The best shape of cluster for the spinless t–V model on the zigzag ladder at n = 1/2

Spinless fermions move on an infinite one-dimensional lattice. The bonds are of two types:
  α (first neighbours): j–(j+1), with t = 1, V = 2
  β (second neighbours): j–(j+2), with t = 0.3, V = 0.6
Each site has four bonds.

  H = Σ_bonds [−t T_ij + V q_i q_j],

with T_ij = c†_i c_j + h.c. and q_i = n_i − ½. There are n = 1/2 fermions per site, and e is the ground-state energy per site.

Which of these clusters of nine sites gives the highest lower bound on e?
  (a) 0 1 3 5 7 9 11 13 15
  (b) 0 1 3 5 7 9 10 12 14
  (c) 0 1 3 5 7 8 9 11 13
  (d) 0 1 3 4 5 6 7 9 10
  (e) 0 1 2 3 5 7 8 9 10
  (f) 0 1 2 3 4 5 7 8 10
  (g) 0 1 2 3 4 5 6 8 9
  (h) 0 1 2 3 4 5 6 7 9
  (i) 0 1 2 3 4 5 6 7 8

Bounds are rounded outwards (lower ones down, upper ones up). Gaps come from the printed numbers.

Averaging a ground state over the lattice's symmetries keeps its energy and gives equivalent terms equal means. So if a cluster operator h has the same total coefficient, for each type of term, as one cell of H − μ Σ q_i, then e = ⟨h⟩, which is at least the lowest level λ of h over all sectors of particle number. Each bound has its own best μ, and a cluster's means refer to a mixture of the lowest states of h with the right density. A cell has one α bond and one β bond, so with the sites numbered as listed, equal weights are:
cluster | bonds | shape | weight of a bond (α, β) | of a site
(a) | α 12, β 23 34 45 56 67 78 89 | path | 1, 1/7 | 1/9
(b) | α 12 67, β 23 34 45 56 78 89 | path | 1/2, 1/6 | 1/9
(c) | α 12 56 67, β 23 34 45 57 78 89 | triangle, six dangling sites | 1/3, 1/6 | 1/9
(d) | α 12 34 45 56 67 89, β 23 35 46 57 78 | three triangles, four dangling sites | 1/6, 1/5 | 1/9
(e) | α 12 23 34 67 78 89, β 13 24 45 56 68 79 | four triangles | 1/6, 1/6 | 1/9
(f) | α 12 23 34 45 56 78, β 13 24 35 46 67 89 | four triangles, three dangling sites | 1/6, 1/6 | 1/9
(g) | α 12 23 34 45 56 67 89, β 13 24 35 46 57 78 | five triangles, two dangling sites | 1/7, 1/6 | 1/9
(h) | α 12 23 34 45 56 67 78, β 13 24 35 46 57 68 89 | six triangles, one dangling site | 1/7, 1/7 | 1/9
(i) | α 12 23 34 45 56 67 78 89, β 13 24 35 46 57 68 79 | seven triangles | 1/8, 1/7 | 1/9

Upper bounds come from trial states. Uncorrelated sites, filled at random, have energy 0. A Hartree–Fock state in a doubled cell (densities that differ by up to 0.27 on equivalent sites) gives e ≤ −0.8442. Matrix-product states of bond dimension 16 and 40 give e ≤ −0.8605 and −0.8606. A gap is the distance from a lower bound to −0.8606, relative to the energy 0.8606 gained over the uncorrelated sites.

Each bound is at its best μ. N lists the particle numbers in one optimal mixture, with uncertified probabilities.
cluster | equal weights | optimized weights | gap | N | seconds
(a) | −1.7438 | −1.5389 | 79% | 1 (0.01), 2 (0.07), 3 (0.20), 4 (0.22), 5 (0.22), 6 (0.20), 7 (0.07), 8 (0.01) | 0.3
(b) | −1.6806 | −1.5383 | 79% | 4 (0.50), 5 (0.50) | 0.3
(c) | −1.3367 | −0.9642 | 12% | 1 (0.010), 2 (0.149), 3 (0.201), 4 (0.181), 5 (0.126), 6 (0.105), 7 (0.218), 8 (0.010) | 0.5
(d) | −1.1405 | −0.9054 | 5.2% | 3 (0.197), 4 (0.285), 5 (0.346), 6 (0.161), 7 (0.010), others (0.001) | 0.3
(e) | −1.0785 | −0.9628 | 12% | 4 (0.50), 5 (0.50) | 0.2
(f) | −1.0754 | −0.9047 | 5.1% | 3 (0.06), 4 (0.49), 5 (0.34), 6 (0.11) | 1
(g) | −1.0103 | −0.8855 | 2.9% | 3 (0.11), 4 (0.36), 5 (0.45), 6 (0.08) | 0.9
(h) | −0.9537 | −0.8852 | 2.9% | 4 (0.50), 5 (0.50) | 0.8
(i) | −0.9112 | −0.8764 | 1.8% | 4 (0.50), 5 (0.50) | 0.4

Cluster (i) is best either way. Reweighting helps (c) most, by 0.3725.

The weights of (a), at μ = 0, round to
  h = −T_12 − 0.3 T_23 + 2 q_1 q_2 + 0.6 q_2 q_3.
With 0, 1, 2, … fermions the lowest levels are about 0.65, −1.539, −1.539, −1.539, −1.539, −1.539, −1.539, −1.539, −1.539, 0.65. The proved minimum gives e ≥ −1.5389.

The weights of (h), at μ = 0.52, round to
  h = −0.03 T_12 − 0.11 T_23 − 0.21 T_34 − 0.25 T_45 − 0.22 T_56 − 0.13 T_67 − 0.05 T_78 − 0.03 T_13 − 0.06 T_24 − 0.06 T_35 − 0.06 T_46 − 0.06 T_57 − 0.03 T_68 + 0.06 q_1 q_2 + 0.26 q_2 q_3 + 0.4 q_3 q_4 + 0.46 q_4 q_5 + 0.43 q_5 q_6 + 0.31 q_6 q_7 + 0.08 q_7 q_8 + 0.06 q_1 q_3 + 0.11 q_2 q_4 + 0.12 q_3 q_5 + 0.13 q_4 q_6 + 0.12 q_5 q_7 + 0.07 q_6 q_8 − 0.01 q_8 q_9 − 0.05 q_2 − 0.09 q_3 − 0.11 q_4 − 0.12 q_5 − 0.1 q_6 − 0.05 q_7.
The levels are about 0.91, −0.17, −0.72, −0.878, −0.885, −0.885, −0.863, −0.74, −0.36, 0.39. The proved minimum gives e ≥ −0.8854. A separate certificate, not shown, has less rounded coefficients, and its own minimum over all particle numbers gives −0.8852.

For (i), at μ = 0.6, h is the sum over rows of the coefficient times the average of the operators.
operators | equal share | mean at equal shares (uncertified) | optimized coefficient, rounded
T_ij on α bonds, total −1:
  T_12, T_89 | 1/4 | 0.85 | −0.08
  T_23, T_78 | 1/4 | 0.46 | −0.19
  T_34, T_67 | 1/4 | 0.70 | −0.33
  T_45, T_56 | 1/4 | 0.59 | −0.4
T_ij on β bonds, total −0.3:
  T_13, T_79 | 2/7 | −0.002 | −0.03
  T_24, T_68 | 2/7 | 0.04 | −0.08
  T_35, T_57 | 2/7 | 0.01 | −0.12
  T_46 | 1/7 | 0.03 | −0.07
q_i q_j on α bonds, total 2:
  q_1 q_2, q_8 q_9 | 1/4 | −0.20 | 0.14
  q_2 q_3, q_7 q_8 | 1/4 | −0.08 | 0.47
  q_3 q_4, q_6 q_7 | 1/4 | −0.15 | 0.6
  q_4 q_5, q_5 q_6 | 1/4 | −0.12 | 0.79
q_i q_j on β bonds, total 0.6:
  q_1 q_3, q_7 q_9 | 2/7 | 0.03 | 0.11
  q_2 q_4, q_6 q_8 | 2/7 | 0.02 | 0.17
  q_3 q_5, q_5 q_7 | 2/7 | 0.03 | 0.19
  q_4 q_6 | 1/7 | 0.02 | 0.13
q_i, total −0.6:
  q_1, q_9 | 2/9 | 0.07 | −0.01
  q_2, q_8 | 2/9 | −0.05 | −0.06
  q_3, q_7 | 2/9 | 0.01 | −0.15
  q_4, q_6 | 2/9 | −0.02 | −0.24
  q_5 | 1/9 | −0.005 | −0.14
The levels are about 0.95, −0.03, −0.57, −0.82, −0.877, −0.876, −0.82, −0.63, −0.25, 0.35. The proved minimum gives e ≥ −0.8768. A separate certificate with less rounded coefficients gives −0.8764. Equal weights let ⟨T_12⟩ exceed ⟨T_23⟩ by 0.39, and the optimum brings both to about 0.63.

The gap 0.0158 of (i) splits among the terms of H by the difference of their uncertified means:
term | coefficient per site | mean in the bound | in the best trial state | part of the gap
T_ij on α bonds | −1 | 0.63148 | 0.61983 | 0.01165
T_ij on β bonds | −0.3 | 0.00232 | 0.00158 | 0.00022
q_i q_j on α bonds | 2 | −0.13057 | −0.12835 | 0.00444
q_i q_j on β bonds | 0.6 | 0.02827 | 0.02733 | −0.00056
These approximate parts add up to 0.01575.

Two shapes can share H, each adding its own λ. Pairing (i) with (a), (b), (c), (d), (e), (f), (g) or (h) gains nothing at this precision.

Result: −0.8764 ≤ e ≤ −0.8606, a gap of 1.8%. The lower bound comes from the separate certificate for cluster (i). The best mean-field energy found, −0.8442, is too high by 0.0164 to 0.0322.

With V set to zero, the optimized bounds become (a) −1.0441, (b) −1.0432, (c) −0.7072, (d) −0.6667, (e) −0.7072, (f) −0.6667, (g) −0.6533, (h) −0.6533 and (i) −0.6473, so the lead is unchanged.